A ladder of bounds on the lowest ¹A₁, ³B₂ and ¹B₂ levels of He₃H⁵⁺ (T shape, R = 1.25 bohr)

Two electrons move in the continuum around fixed nuclei: He(2), He(3) and H are each a distance R from He(1), with He(2) and He(3) opposite and H at right angles to them, where R = 1.25. In atomic units Ĥ = h₁ + h₂ + 1/r₁₂, with h = −∇²/2 − 2/r_He(1) − 2/r_He(2) − 2/r_He(3) − 1/r_H. Energies omit the nuclear repulsion, 2/1.25 + 2·4/1.25 + 2·2/1.7678 + 4/2.5 ≈ 11.863. The point group is C2v, with He(1) at (0, 0, −0.18), He(2) at (0, 1.25, −0.18), He(3) at (0, −1.25, −0.18) and H at (0, 0, 1.07). In each of the sectors ¹A₁ (totally symmetric), ³B₂ (transforming like y) and ¹B₂, the levels are E₀ ≤ E₁ ≤ …, with each multiplet counted once. Enclose E₀.

Bounds are rounded outwards (lower ones and ρ down, upper ones up). Percentage gaps come from the printed numbers.

The simplest bound unites the centres. With the hydrogen-like g_A = −∇²/2 − 7/r_A, h = (2/7)g_He(1) + (2/7)g_He(2) + (2/7)g_He(3) + (1/7)g_H, so dropping the repulsion and filling each g's shells gives at least −49 for singlets (1s²) and −30.625 for triplets (1s 2s). The states of h below −1.77 are counted by the eigenvalues above 1 of its Birman–Schwinger kernel. Expanding that in 1540 Sturmians, with a bound on the rest, shows that eigenvalue number 16 is at most 0.966, so there are only 15: 7×a₁ + 4×b₂ + 3×b₁ + a₂. Gaussian orbitals |i⟩ approximate those, and 5×a₁ + 3×b₁ + 3×b₂ + a₂ more allow for correlation. Bounds on their residuals prove h ≥ Σ eᵢ|i⟩⟨i| − 1.77(1 − P), where P projects on all 27. These are the main ones used below, with their radius about the centre of charge, their mean inverse distance from each kind of centre (which shows where they sit) and their e:

orbital | √⟨r²⟩ | ⟨1/r_He(1)⟩ | ⟨1/r_He(2)⟩ | ⟨1/r_H⟩ | e
1a₁ | 0.868 | 1.92 | 0.91 | 0.81 | −6.109
1b₂ | 1.34 | 0.87 | 1.30 | 0.61 | −4.918
2a₁ | 1.42 | 1.15 | 1.23 | 0.65 | −4.070
3a₁ | 1.34 | 0.97 | 0.62 | 1.28 | −3.718
2b₂ | 1.9 | 0.62 | 0.63 | 0.66 | −2.526

¹A₁ has 12·13/2 (a₁⊗a₁) + 7·8/2 (b₂⊗b₂) + 6·7/2 (b₁⊗b₁) + 2·3/2 (a₂⊗a₂) = 130 configurations. ³B₂ has 12·7 (a₁⊗b₂) + 6·2 (b₁⊗a₂) = 96 configurations. ¹B₂ has 12·7 (a₁⊗b₂) + 6·2 (b₁⊗a₂) = 96 configurations. Without repulsion a configuration has its bare energy, the sum of its e. A state with an electron outside P is only known to lie above −6.109 − 1.77 = −7.879, a ceiling on every bound from these orbitals. Bazley's projection restores part of the repulsion: by Cauchy–Schwarz, 1/r₁₂ is at least the operator that is (Q r₁₂ Q)⁻¹ on a set Q of configurations and 0 elsewhere, so that replacement lowers every level.

Alone in Q, a configuration is lifted by 1/⟨r₁₂⟩, which is less than its true ⟨1/r₁₂⟩, while the others stay at their bare energies. The lowest few are:

sector | configuration | bare | ⟨r₁₂⟩ | bare + 1/⟨r₁₂⟩ | ⟨1/r₁₂⟩
¹A₁ | (1a₁)² | −6.109 − 6.109 = −12.218 | 1.100 | −11.31 | 1.22
¹A₁ | 1a₁ 2a₁ | −6.109 − 4.070 = −10.179 | 1.448 | −9.49 | 1.06
¹A₁ | (1b₂)² | −4.918 − 4.918 = −9.836 | 1.665 | −9.24 | 0.936
¹A₁ | 1a₁ 3a₁ | −6.109 − 3.718 = −9.827 | 1.397 | −9.11 | 0.946
³B₂ | 1a₁ 1b₂ | −6.109 − 4.918 = −11.027 | 1.719 | −10.45 | 0.668
³B₂ | 1b₂ 2a₁ | −4.918 − 4.070 = −8.988 | 2.255 | −8.54 | 0.544
³B₂ | 1b₂ 3a₁ | −4.918 − 3.718 = −8.636 | 1.838 | −8.09 | 0.624
³B₂ | 1a₁ 2b₂ | −6.109 − 2.526 = −8.635 | 1.955 | −8.12 | 0.595
¹B₂ | 1a₁ 1b₂ | −6.109 − 4.918 = −11.027 | 1.214 | −10.20 | 1.06
¹B₂ | 1b₂ 2a₁ | −4.918 − 4.070 = −8.988 | 1.179 | −8.14 | 1.22
¹B₂ | 1b₂ 3a₁ | −4.918 − 3.718 = −8.636 | 1.805 | −8.08 | 0.675
¹B₂ | 1a₁ 2b₂ | −6.109 − 2.526 = −8.635 | 1.933 | −8.12 | 0.643

With Q made of all configurations of the lowest orbitals (17 s in all), each sector's first two levels are bounded as follows:

orbitals | size of Q in ¹A₁ | E₀ ≥ | E₁ ≥ | size of Q in ³B₂ | E₀ ≥ | E₁ ≥ | size of Q in ¹B₂ | E₀ ≥ | E₁ ≥
1 | 1 | −11.309 | −10.179 | 0 | −11.027 | −8.988 | 0 | −11.027 | −8.988
2 | 2 | −11.286 | −10.179 | 1 | −10.446 | −8.988 | 1 | −10.204 | −8.988
3 | 4 | −11.254 | −9.827 | 2 | −10.419 | −8.636 | 2 | −10.182 | −8.636
4 | 7 | −11.241 | −9.469 | 3 | −10.418 | −8.635 | 3 | −10.182 | −8.635
6 | 12 | −11.224 | −9.465 | 4 | −10.417 | −8.635 | 4 | −10.176 | −8.635
9 | 18 | −11.221 | −9.460 | 13 | −10.406 | −8.490 | 13 | −10.147 | −8.176
15 | 45 | −11.212 | −9.442 | 31 | −10.403 | −8.481 | 31 | −10.143 | −8.169
21 | 83 | −11.199 | −9.438 | 58 | −10.401 | −8.480 | 58 | −10.127 | −8.157
27 | 130 | −11.169 | −9.394 | 96 | −10.389 | −8.455 | 96 | −10.092 | −8.150

For a normalized ψ of K symmetrized correlated Gaussians, λ = ⟨Ĥ⟩ is an upper bound and r = (Ĥ − λ)ψ is the residual. If λ < ρ ≤ E₁, then (Ĥ − E₀)(Ĥ − ρ) ≥ 0, which gives Temple's E₀ ≥ λ − ‖r‖²/(ρ − λ). Even with half its kinetic energy, h is certified to stay above −8.5. So with T the electrons' kinetic energy and any s > 0, Ĥ + c ≥ (T + s)/2 for c = 17 + s/2. Dividing the product by Ĥ + c discounts the residual's short wavelengths, and gives the weighted bound E₀ ≥ λ − μ(ρ + c)/(ρ − λ) for a certified μ ≥ 2⟨r|(T + s)⁻¹|r⟩. Both norms are rounded up far enough to cover the rounding of λ.

¹A₁ has ρ = −9.394, s = 2 and c = 18:

K | λ | ‖r‖² | μ | Temple's bound | weighted bound | seconds
4 | −11.022 | 8.36 | 0.207 | −16.16 | −12.117 | 0.3
8 | −11.084 | 6.53 | 0.0890 | −14.95 | −11.538 | 0.6
16 | −11.111 | 3.13 | 0.0206 | −12.94 | −11.215 | 1.3
32 | −11.1192 | 1.76 | 0.00410 | −12.14 | −11.1397 | 2.5
64 | −11.12059 | 0.830 | 0.000643 | −11.602 | −11.12380 | 6.9
128 | −11.120793 | 0.318 | 6.73×10⁻⁵ | −11.305 | −11.121129 | 23
256 | −11.1208142 | 0.131 | 8.46×10⁻⁶ | −11.1967 | −11.1208564 | 87

In the last row ρ − λ = 1.7268142, so the weighted bound subtracts 8.46×10⁻⁶·8.606/1.7268142 ≤ 0.0000422.

³B₂ has ρ = −8.455, s = 5 and c = 19.5:

K | λ | ‖r‖² | μ | Temple's bound | weighted bound | seconds
4 | −10.286 | 8.29 | 0.158 | −14.82 | −11.240 | 0.3
8 | −10.350 | 5.03 | 0.0499 | −13.01 | −10.641 | 0.5
16 | −10.3740 | 2.84 | 0.0118 | −11.86 | −10.4420 | 1.1
32 | −10.3786 | 1.84 | 0.00252 | −11.336 | −10.3931 | 2.7
64 | −10.37963 | 0.739 | 0.000297 | −10.764 | −10.38134 | 7.7
128 | −10.379745 | 0.316 | 3.53×10⁻⁵ | −10.544 | −10.379948 | 25
256 | −10.3797581 | 0.134 | 5.30×10⁻⁶ | −10.4494 | −10.3797886 | 83

In the last row ρ − λ = 1.9247581, so the weighted bound subtracts 5.30×10⁻⁶·11.045/1.9247581 ≤ 0.0000305.

¹B₂ has ρ = −8.15, s = 5 and c = 19.5:

K | λ | ‖r‖² | μ | Temple's bound | weighted bound | seconds
4 | −9.952 | 9.48 | 0.183 | −15.22 | −11.105 | 0.3
8 | −10.015 | 4.98 | 0.0575 | −12.69 | −10.365 | 0.5
16 | −10.0436 | 3.46 | 0.0164 | −11.88 | −10.1419 | 1.2
32 | −10.0499 | 1.93 | 0.00348 | −11.07 | −10.0707 | 2.8
64 | −10.05135 | 0.802 | 0.000480 | −10.474 | −10.05422 | 7.5
128 | −10.051541 | 0.319 | 5.62×10⁻⁵ | −10.220 | −10.051877 | 25
256 | −10.0515606 | 0.125 | 8.14×10⁻⁶ | −10.1173 | −10.0516092 | 86

In the last row ρ − λ = 1.9015606, so the weighted bound subtracts 8.14×10⁻⁶·11.35/1.9015606 ≤ 0.0000486.

Here are the lower bounds together. In brackets is each one's gap to the best upper bound, relative to the ionization energy (the ion's ground energy, from a separate trial function, less this level's upper bound: −6.108 + 11.120 = 5.012 for ¹A₁, −6.108 + 10.379 = 4.271 for ³B₂, −6.108 + 10.051 = 3.943 for ¹B₂).

method | ¹A₁ | ³B₂ | ¹B₂
united centres | −49 (756%) | −30.625 (474%) | −49 (988%)
bare | −12.218 (22%) | −11.027 (15%) | −11.027 (25%)
Bazley, one configuration | −11.309 (3.8%) | −10.446 (1.6%) | −10.204 (3.9%)
Bazley, 27 orbitals | −11.169 (0.96%) | −10.389 (0.22%) | −10.092 (1.0%)
Temple | −11.1967 (1.5%) | −10.4494 (1.6%) | −10.1173 (1.7%)
weighted | −11.1208564 (0.00084%) | −10.3797886 (0.00071%) | −10.0516092 (0.0012%)
E₀ ∈ | [−11.1208564, −11.1208142] | [−10.3797886, −10.3797581] | [−10.0516092, −10.0515606]

³B₂ − ¹A₁ is in [0.7410256, 0.7410983], and the first row whose bound on ³B₂ proves that order is "bare". ¹B₂ − ¹A₁ is in [1.0692050, 1.0692958], and the first row whose bound on ¹B₂ proves that order is "bare". Adding at least 11.862 for the centres puts ¹A₁ above 0.741, at least 4.741 above separated ground-state He⁺ + He⁺ + He²⁺ + H⁺ (−2 − 2 = −4). Adding at least 11.862 for the centres puts ³B₂ above 1.482, at least 5.482 above separated ground-state He⁺ + He⁺ + He²⁺ + H⁺. The lowest triplet is ³B₂, as the same methods give ³A₁ ≥ −9.491, ³B₁ ≥ −8.754 and ³A₂ ≥ −7.991. The last trial functions have these means, which are not bounds (Σ runs over the electrons, and equivalent centres are averaged):

state | kinetic energy | r₁₂ | 1/r₁₂ | Σ1/r_He(1) | Σ1/r_He(2) | Σ1/r_H
¹A₁ | 3.805 | 1.32 | 0.981 | 3.372 | 1.895 | 1.585
³B₂ | 4.577 | 1.83 | 0.622 | 2.628 | 2.233 | 1.390
¹B₂ | 4.650 | 1.38 | 0.896 | 2.846 | 2.118 | 1.433